Local energies of the transverse-field Ising comb

Each cell n ∈ ℤ has two spins ½, with Pauli matrices (Xₙ, Yₙ, Zₙ) and (X′ₙ, Y′ₙ, Z′ₙ), and

H = Σₙ [−ZₙZₙ₊₁ − 1.5 ZₙZ′ₙ − 0.75 (Xₙ + X′ₙ)].

Bound the ground-state energy per cell, e, by Barta's inequality with Jastrow functions.

Bounds are rounded outwards (lower ones down, upper ones and ⟨H⟩ up), but a fraction's decimal after ≈ is rounded to the nearest. Gaps come from the printed bounds.

No off-diagonal element in the z basis is positive. The ground state is then nonnegative, so for any ψ > 0, e is an average of the local energy Hψ/ψ per cell over configurations, and at least its minimum. A pattern lists the sites in the order 1, 1′, 2, … and repeats.

For ψ = 1 the local energy is −4 on ↑↑, −1 on ↑↓, −2.5 on ↑↑↑↓, −0.5 on ↑↑↓↑, −3 on ↑↑↑↑↑↓ and −8/3 on ↑↑↑↑↓↓, and a search of all patterns finds nothing lower than −4.

For ψ = Πₙ u^((1/2) (ZₙZ′ₙ + Z′ₙZₙ₊₁)), lowering Zₙ multiplies ψ by u^(−Z′ₙ₋₁ − Z′ₙ); lowering Z′ₙ, by u^(−Zₙ − Zₙ₊₁) (with the values before the move).

pattern | local energy | at u = 3/2
↑↑ | −2.5 − 1.5u⁻² | −3.1667
↑↓ | 0.5 − 1.5u² | −2.8750
↑↑↑↓ | −1.75 − 0.375(u⁻² + u²) | −2.7604
↑↑↓↑ | 0.25 − 0.375(u⁻² + u²) | −0.7604
↑↑↑↑↑↓ | −2 − 0.75u⁻² − 0.25u² | −2.8958

Each piece of the local energy depends on at most three consecutive spins, so a configuration is a path through overlapping words, and the lowest is a cycle. The table shows a few, including the lowest from a search of them all, the pattern ↑↑, so e ≥ −19/6 ≈ −3.1667.

For ψ = Πₙ u^((1/2) ZₙZ′ₙ) v^((1/2) ZₙZₙ₊₁) w^((1/2) Z′ₙZₙ₊₁) t^((1/2) Z′ₙZ′ₙ₊₁), lowering Zₙ multiplies ψ by u^(−Z′ₙ) v^(−Zₙ₋₁ − Zₙ₊₁) w^(−Z′ₙ₋₁); lowering Z′ₙ, by u^(−Zₙ) w^(−Zₙ₊₁) t^(−Z′ₙ₋₁ − Z′ₙ₊₁).

pattern | local energy | at u = 9/5, v = 3/2, w = 8/5, t = 10/9
↑↑ | −2.5 − 0.75(u⁻¹v⁻²w⁻¹ + u⁻¹w⁻¹t⁻²) | −2.8267
↑↓ | 0.5 − 0.75(uv⁻²w + uwt⁻²) | −2.2096
↑↑↑↓ | −1 − 0.375(u⁻¹v⁻²w + u⁻¹w⁻¹t² + uv⁻²w⁻¹ + uwt²) | −2.8297
↑↑↓↑ | 1 − 0.375(u⁻¹wt⁻² + u⁻¹v²w⁻¹ + uw⁻¹t⁻² + uv²w) | −2.3347
↑↑↓↓ | −0.5 − 0.75(u⁻¹wt² + u⁻¹v²w) | −2.8230
↑↑↓↑↓↓↑↓ | −0.75(u⁻¹w + uw) | −2.8267

With words of five spins, the search finds no cycle below the pattern ↑↑↑↓, so e ≥ −5501/1944 ≈ −2.8297.

A matrix-product state of bond dimension 8 gives e ≤ −2.7666. Each row below optimizes one factor for every product of z components of its type and of even degree. Distances count places in the order above. The factors printed above were simplified, so a row of the same type can do better. A gap is the distance to −2.7666 as a fraction of |e| ≈ 2.7666.

products | factors | e ≥ | gap | some lowest patterns | ⟨H⟩ in ψ | time
pairs, distance ≤ 1 | 2 | −3.122 | 13% | ↑↑, ↓↑ | −2.035 | 0.01 s
pairs, distance ≤ 2 | 4 | −2.818 | 1.9% | ↑↑, ↑↑↑↓, ↑↑↓↓ | −2.523 | 0.03 s
pairs, distance ≤ 3 | 6 | −2.806 | 1.4% | ↑↑, ↑↑↑↓, ↑↑↓↑ | −2.609 | 0.03 s
pairs, distance ≤ 4 | 8 | −2.795 | 1.0% | ↑↑, ↓↑, ↓↓ | −2.625 | 0.05 s
pairs, distance ≤ 5 | 10 | −2.794 | 0.99% | ↑↑, ↓↓, ↑↑↑↓ | −2.655 | 0.1 s
pairs, distance ≤ 6 | 12 | −2.791 | 0.88% | ↑↑, ↓↑, ↓↓ | not computed | 0.3 s
degree ≤ 4, distance ≤ 3 | 8 | −2.794 | 0.99% | ↑↑, ↓↑, ↓↓ | −2.635 | 0.05 s
degree ≤ 4, distance ≤ 4 | 16 | −2.7739 | 0.26% | ↑↑, ↓↓, ↑↑↓↓ | −2.690 | 0.2 s

So local energies and that state give −2.7739 ≤ e ≤ −2.7666. The lower bound comes from the optimized factors of the row “degree ≤ 4, distance ≤ 4”, by a separate certificate that is not printed. For comparison, locally translation-invariant density matrices on seven spins give e ≥ −2.7678 (0.4 s), a gap of 0.0012, which is 6.1 times narrower than the 0.0073 of local energies. Altogether, with those density matrices, −2.7678 ≤ e ≤ −2.7666.